An exciton in a square quantum well in a magnetic field

An electron and a hole with m_h/m_e = 3 lie between hard walls at z = 0 and 0.75. With p their relative momentum in the plane and r their distance, H = ½(p + A)² − 0.375∂²/∂z_e² − 0.125∂²/∂z_h² − 1/r, and A = 0.25(−y, x), in effective atomic units. In the continuum, enclose E, the lowest level with L_z = 0 that is even about the midplane, measured from (8/9)π² + 0.25.

Bounds are rounded outwards (lower ones down, upper ones up), with the costs Δ rounded down, and θ and the lowest K up. Percentages come from the printed bounds, and the one after “at most” is rounded up.

With ρ the distance in the plane, 1/r ≤ 1/ρ, and dropping the diamagnetic term gives the two-dimensional level n = 1/2, E ≥ −2 − 0.25, the last term being B(L_z − 1)/2.

Subband n is sin(nπz/0.75). The next six pairs of electron and hole subbands of even parity, (1, 3), (2, 2), (1, 5), (2, 4), (3, 1) and (3, 3), cost 2, 3, 6, 6, 6 and 8 times (8/9)π² more than the lowest, or at least Δ = 17.5, 26.3, 52.6, 52.6, 52.6 and 70.1. Hydrogen's ground state and the diamagnetic inequality give ⟨1/r⟩ ≤ √(2⟨K⟩) for the whole kinetic energy K. The ratio of that bound to K's excess over the threshold falls as K grows. So in the higher subbands it is greatest at their lowest K, about 26.6, where it's √53.2/17.5 ≤ θ = 0.42. So 0.58Δ is left after the attraction. Let V(ρ) be the elements of 1/r from the lowest subband, with V₁ the diagonal one. Keeping that subband alone, the planar well of depth V₁ bounds E from above. Completing a square with each higher subband's remaining cost gives the deeper well W = V₁ + ΣV²/(0.58Δ), which bounds it from below. The table shows three of the V. Its W sums five, unrounded, and charges the rest of the variance to the sixth Δ.
ρ | 1/ρ | V₁ | V to (1, 3) | V to (2, 2) | V to (1, 5) | variance of 1/r | W | 0.75/ρ + 0.43 + 0.03125ρ²
0.03 | 33.3 | 10.7 | −2.2 | 4.3 | −0.046 | 73 | 13.6 | 25.4
0.05 | 20.0 | 8.72 | −1.6 | 3.0 | −0.044 | 28 | 10.0 | 15.4
0.07 | 14.3 | 7.46 | −1.2 | 2.3 | −0.043 | 14 | 8.15 | 11.1
0.1 | 10.0 | 6.19 | −0.87 | 1.6 | −0.039 | 5.9 | 6.50 | 7.93
0.2 | 5.00 | 3.97 | −0.35 | 0.64 | −0.027 | 0.75 | 4.02 | 4.18
0.3 | 3.33 | 2.92 | −0.17 | 0.31 | −0.018 | 0.16 | 2.93 | 2.93
0.5 | 2.00 | 1.88 | −0.057 | 0.10 | −0.0078 | 0.017 | 1.88 | 1.94
0.7 | 1.43 | 1.38 | −0.025 | 0.043 | −0.0038 | 0.0031 | 1.38 | 1.52
1 | 1.00 | 0.983 | −0.0095 | 0.016 | −0.0016 | 4.5e-4 | 0.983 | 1.21
2 | 0.500 | 0.498 | −0.0013 | 0.0022 | −2.3e-4 | 8.4e-6 | 0.498 | 0.930
The last column is proved to exceed W, so E ≥ −0.25 − 0.43 − 0.75²/(2·0.5²) ≥ −1.81. The mean squared separation along z is 0.5625·(1/6 − 1/π²) ≈ 0.0368, so far out V₁ ≈ 1/ρ − 0.0184/ρ³.

Fine staircases put V₁'s level between −1.3934 and −1.3882, so E ≤ −1.3882. All the V² add up to the variance of 1/r in the lowest subband, so W's sum can stop after a few terms, with the remainder charged to the next Δ:
terms | next Δ | lower | gap/binding | seconds
0 | 17.5 | −1.5209 | 9.6% | 0.4
1 | 26.3 | −1.4777 | 6.4% | 0.4
2 | 52.6 | −1.4494 | 4.4% | 0.4
3 | 52.6 | −1.4494 | 4.4% | 0.4
5 | 70.1 | −1.4437 | 4.0% | 0.4
So one subband misses at most 4.0% of the binding energy, which is taken at the upper bound. The staircases' own error is 9.4% of the last gap.

The one-subband state has ⟨ρ⟩ ≈ 0.726 and ⟨V₁⟩ ≈ 1.98, and ⟨V²⟩/Δ is 0.086/17.5 ≈ 0.0049 for (1, 3), 0.30/26.3 ≈ 0.011 for (2, 2), 1.9e-4/52.6 ≈ 3.6e-6 for (1, 5), 0.031/52.6 ≈ 5.9e-4 for (2, 4) and 0.086/52.6 ≈ 0.0016 for (3, 1) (uncertified).

Scaling the width, with each E measured from its own subband:
width | θ | lower | upper | gap/binding
0.225 | 0.13 | −1.81359 | −1.80538 | 0.45%
0.45 | 0.25 | −1.6028 | −1.5805 | 1.4%
0.6 | 0.34 | −1.5106 | −1.4741 | 2.5%
0.75 | 0.42 | −1.4437 | −1.3882 | 4.0%
0.9 | 0.51 | −1.4011 | −1.3165 | 6.4%